Li²⁺ in a three-quarter ball: hypervirial bounds

In atomic units, H = −½∇² − 3/r acts in the 3D continuum region r < 3, 0 < φ < 3π/2, with ψ = 0 at r = 3 and ψ = 0 on the flat part of the boundary. The wave function is regular at r = 0. Use moments of the density to locate E, the second level with the angular factor (sin θ)^(2/3) sin(2φ/3), and its force on the wall at r = R = 3, meaning −∂E/∂R at fixed potential. Levels are counted within that sector.

Bounds, including intermediate ones, are rounded outwards (lower ones down, upper ones up). Gaps come from the printed numbers.

With r = 3x and e = 18E, u = r × (radial function) obeys −u″ + Qu = eu, where Q = (10/9)/x² − 18/x. Let ∫u² dx = 1 and w = u′(1)². For g(0) = 0, the commutator with g∂ + ∂g gives ⟨Dg⟩ = g(1)w, where Dg = ½g‴ + 2(e − Q)g′ − Q′g. So
  g = x: w = 2e + 18⟨1/x⟩
  g = x²: w = 4e⟨x⟩ − (20/9)⟨1/x⟩ + 54
  g = x³: w = 6e⟨x²⟩ − 13/9 + 90⟨x⟩
  g = x⁴: w = 8e⟨x³⟩ + (16/3)⟨x⟩ + 126⟨x²⟩
  g = x⁵: w = 10e⟨x⁴⟩ + (190/9)⟨x²⟩ + 162⟨x³⟩
  g = x⁶: w = 12e⟨x⁵⟩ + (440/9)⟨x³⟩ + 198⟨x⁴⟩
  g = x⁷: w = 14e⟨x⁶⟩ + (275/3)⟨x⁴⟩ + 234⟨x⁵⟩
  g = x⁸: w = 16e⟨x⁷⟩ + (1372/9)⟨x⁵⟩ + 270⟨x⁶⟩
If Dg > 0 inside and g(1) ≤ 0, the two sides have opposite signs, so no level has that e. Dg is linear in e, so checking two energies excludes all between. The windows below are placed knowing the levels, from local-energy bounds.

g = x − 38x² + 279x³ − 847x⁴ + 1341x⁵ − 1180x⁶ + 550x⁷ − 106x⁸ has g(1) = 0 and
  x·Dg = e(2x − 152x² + 1674x³ − 6776x⁴ + 13410x⁵ − 14160x⁶ + 7700x⁷ − 1696x⁸) + 922/9 − 2455x + (61778/3)x² − 78412x³ + (1435978/9)x⁴ − (549670/3)x⁵ + (1012868/9)x⁶ − 28620x⁷.
At e = −19 that is 922/9 − 2493x + (70442/3)x² − 110218x³ + (2594674/9)x⁴ − (1314040/3)x⁵ + (3434228/9)x⁶ − 174920x⁷ + 32224x⁸, which stays above 0.32 on 0 < x < 1, coming closest near x = 0.44.
At e = −16 that is 922/9 − 2487x + (69074/3)x² − 105196x³ + (2411722/9)x⁴ − (1193350/3)x⁵ + (3051908/9)x⁶ − 151820x⁷ + 27136x⁸, which stays above 0.37 on 0 < x < 1, coming closest near x = 0.12.
This excludes −19 ≤ e ≤ −16.

g = x + 7x² − 327x³ + 2086x⁴ − 5772x⁵ + 8513x⁶ − 7039x⁷ + 3100x⁸ − 569x⁹ has g(1) = 0 and
  x·Dg = e(2x + 28x² − 1962x³ + 16688x⁴ − 57720x⁵ + 102156x⁶ − 98546x⁷ + 49600x⁸ − 10242x⁹) + 22/9 + (2551/3)x − (54914/3)x² + (422948/3)x³ − (4669856/9)x⁴ + (3120997/3)x⁵ − (10570934/9)x⁶ + (6333548/9)x⁷ − 174114x⁸.
At e = −10 that is 22/9 + (2491/3)x − (55754/3)x² + (481808/3)x³ − (6171776/9)x⁴ + (4852597/3)x⁵ − (19764974/9)x⁶ + (15202688/9)x⁷ − 670114x⁸ + 102420x⁹, which stays above 0.097 on 0 < x < 1, coming closest near x = 0.50.
At e = −5 that is 22/9 + (2521/3)x − (55334/3)x² + (452378/3)x³ − (5420816/9)x⁴ + (3986797/3)x⁵ − (15167954/9)x⁶ + (10768118/9)x⁷ − 422114x⁸ + 51210x⁹, which stays above 0.94 on 0 < x < 1, coming closest near x = 0.14.
This excludes −10 ≤ e ≤ −5.

g = −20x³ + 231x⁴ − 1074x⁵ + 2632x⁶ − 3707x⁷ + 3026x⁸ − 1335x⁹ + 247x¹⁰ has g(1) = 0 and
  x·Dg = e(−120x³ + 1848x⁴ − 10740x⁵ + 31584x⁶ − 51898x⁷ + 48416x⁸ − 24030x⁹ + 4940x¹⁰) + (260/9)x − 568x² + (19298/3)x³ − (407812/9)x⁴ + (543983/3)x⁵ − (3655270/9)x⁶ + (1513000/3)x⁷ − 324530x⁸ + 84474x⁹.
At e = 20 that is (260/9)x − 568x² + (12098/3)x³ − (75172/9)x⁴ − (100417/3)x⁵ + (2029850/9)x⁶ − (1600880/3)x⁷ + 643790x⁸ − 396126x⁹ + 98800x¹⁰, which stays above 0.085x on 0 < x < 1, coming closest near x = 0.36.
At e = 21 that is (260/9)x − 568x² + (11738/3)x³ − (58540/9)x⁴ − (132637/3)x⁵ + (2314106/9)x⁶ − (1756574/3)x⁷ + 692206x⁸ − 420156x⁹ + 103740x¹⁰, which stays above 0.016x on 0 < x < 1, coming closest near x = 0.37.
This excludes 20 ≤ e ≤ 21.

Local-energy bounds show that the second level is the only one between e = −5 and 20, with the next Δ ≈ 50.3 higher. For each degree of g, linear programs extend chains of excluded windows inwards from those two values until the steps become small, each aimed part of the way to the known level and checked exactly. On what is left, any g with g(1) = 1 puts w between the extremes of Dg.
degree | new windows | e ≥ | e ≤ | gap/Δ | w ≥ | w ≤ | seconds
4 | 0 | −5 | 20 | 0.50 | 37 | 93 | 0.06
6 | 0 | −5 | 20 | 0.50 | 37 | 92 | 0.09
8 | 0 | −5 | 20 | 0.50 | 37 | 92 | 0.1
10 | 10 | −0.2 | 9.3 | 0.19 | 47 | 69 | 0.4
12 | 18 | 4.36 | 4.66 | 0.0060 | 57.58 | 58.21 | 0.8
14 | 22 | 4.52193 | 4.52283 | 1.8e-5 | 57.9200 | 57.9220 | 1
The best of these give 0.251218 ≤ E ≤ 0.251269, and the force w/(2R³) = w/54 lies between 1.072592 and 1.072630.

The eigenfunction has e ≈ 4.52, ⟨1/x⟩ ≈ 2.715, ⟨x⟩ ≈ 0.5503 and ⟨x²⟩ ≈ 0.3625 (uncertified), so the first relation reads w ≈ 9.04 + 48.87 ≈ 57.9.